Orientation of HZnBr in 10 kV/cm and 15 GW/cm²

Treat HZnBr as a rigid linear rotor with B = 2.695 GHz. A static field of 10 kV/cm acts on its dipole of 1.66 D, and a nonresonant laser of 15 GW/cm², polarized along that field, acts on its polarizability anisotropy of 3.9 Å³ (B3LYP/def2-TZVPPD). The coupling is 0.5034 GHz per D·kV/cm and 0.3163 GHz per Å³·GW/cm². In units of B, rounded, with constants dropped and nuclear spin ignored,

H = J² − 3.1 cos θ − 6.87 cos²θ,

where θ is the angle between axis and field. The angular momentum J has projection M = 1 on the field. Bound the lowest energy E in this sector, and its ⟨cos θ⟩. All claims are about this model, not about experiment.

Bounds, including derived ones and the tabulated min U and max U, are rounded outwards (lower ones down, upper ones up). Slacks come from the printed numbers.

Put c = cos θ and write the state's θ dependence as (1 − c²)^(1/2)f(c). Then H takes f to −(1 − c²)f″ + 4cf′ + (2 − 3.1c − 6.87c²)f. Dropping the derivatives gives E ≥ −7.97, from c = 1. The field-free state f = 1 has ⟨c⟩ = 0 and ⟨c²⟩ = 0.2, so E ≤ 0.626.

For f = exp(∫W dc) the local energy is

U = 2 − 3.1c − 6.87c² + 4cW − (1 − c²)(W′ + W²),

and Barta's inequalities put E between its least and greatest values on [−1, 1]. The least is concave in W, so finding a good polynomial W is a convex problem.

W = 0.8 gives U = 1.36 + 0.1c − 6.23c², with minima −4.97 at c = −1 and −4.77 at c = 1.

W = 0.91 + 1.14c gives U = 0.0319 − 1.5348c − 1.6415c² + 2.0748c³ + 1.2996c⁴, with minima −0.850 at c = −1 and −0.864 at c = 0.61.

W = 1.1454 + 1.1214c − 0.406c² gives U ≈ −0.43334 − 0.2753c − 0.27853c² + 1.04348c³ + 0.16264c⁴ − 0.91058c⁵ + 0.16484c⁶, with minima −0.5271 at c = −0.74, −0.5273 at c = 0.45 and −0.5268 at c = 1.

In the table, Ritz's upper bound uses a polynomial f of one degree more than W. Degree 25 gives E ≤ −0.49261083, which is 1.12 below the field-free state's energy. Slack is the distance from min U up to that bound, relative to 1.12. The moments are those of the dual optimum, an uncertified distribution on the lowest points of U.

degree of W | min U | slack | max U | Ritz | ⟨c⟩ | ⟨c²⟩ | time
0 | −5.0 | 402% | 1.4 | 0.00 | 0.000 | 1.000 | 20 ms
1 | −0.87 | 34% | 0.31 | −0.421 | 0.464 | 0.425 | 50 ms
2 | −0.528 | 3.2% | −0.24 | −0.4843 | 0.473 | 0.370 | 70 ms
3 | −0.5016 | 0.80% | 1.2 | −0.49213 | 0.448 | 0.362 | 90 ms
5 | −0.49330 | 0.062% | −0.470 | −0.49261013 | 0.463 | 0.360 | 100 ms
7 | −0.49275 | 0.012% | −0.4895 | −0.49261083 | 0.463 | 0.360 | 200 ms
10 | −0.4926131 | 0.00020% | −0.492539 | −0.49261083 | 0.463 | 0.359 | 400 ms

The state of degree 25 has ⟨c⟩ = 0.463 and ⟨c²⟩ = 0.359. Altogether −0.4926131 ≤ E ≤ −0.49261083, or about −1.328 GHz for HZnBr. Ritz's bound is at least as close as Barta's in every row. The constant W = 3.1/4 would make U flat, and the bound exact, if the cos²θ coupling were W² ≈ 0.601 in place of 6.87.

E is concave in the coupling x = 3.1 of cos θ, with slope −⟨cos θ⟩. Lower bounds on either side (each from its own W), with the Ritz bound at x (rounded up), therefore enclose the slope. W of degree 0 gives E ≥ −5 at x = −6.9 and E ≥ −7 at 13.1, so (−5)/10 ≤ ⟨cos θ⟩ ≤ (7)/10, or −0.5 ≤ ⟨cos θ⟩ ≤ 0.7. W of degree 1 gives E ≥ 0.2 at x = 0.1 and E ≥ −2.4 at 6.1, so (0.2 + 0.4)/3 ≤ ⟨cos θ⟩ ≤ (−0.4 + 2.4)/3, or 0.20 ≤ ⟨cos θ⟩ ≤ 0.67. W of degree 10 gives E ≥ −0.487984 at x = 3.09 and E ≥ −0.497251 at 3.11, so (−0.487984 + 0.49261)/0.01 ≤ ⟨cos θ⟩ ≤ (−0.49261 + 0.497251)/0.01, or 0.4626 ≤ ⟨cos θ⟩ ≤ 0.4641. The mean dipole of HZnBr along the field is between 0.7679 and 0.7705 D.

Gaps and ratios use the printed bounds unless stated. Intermediate decimals and uncertified values are each rounded from full precision. The final lower bound is the table's at degree 10.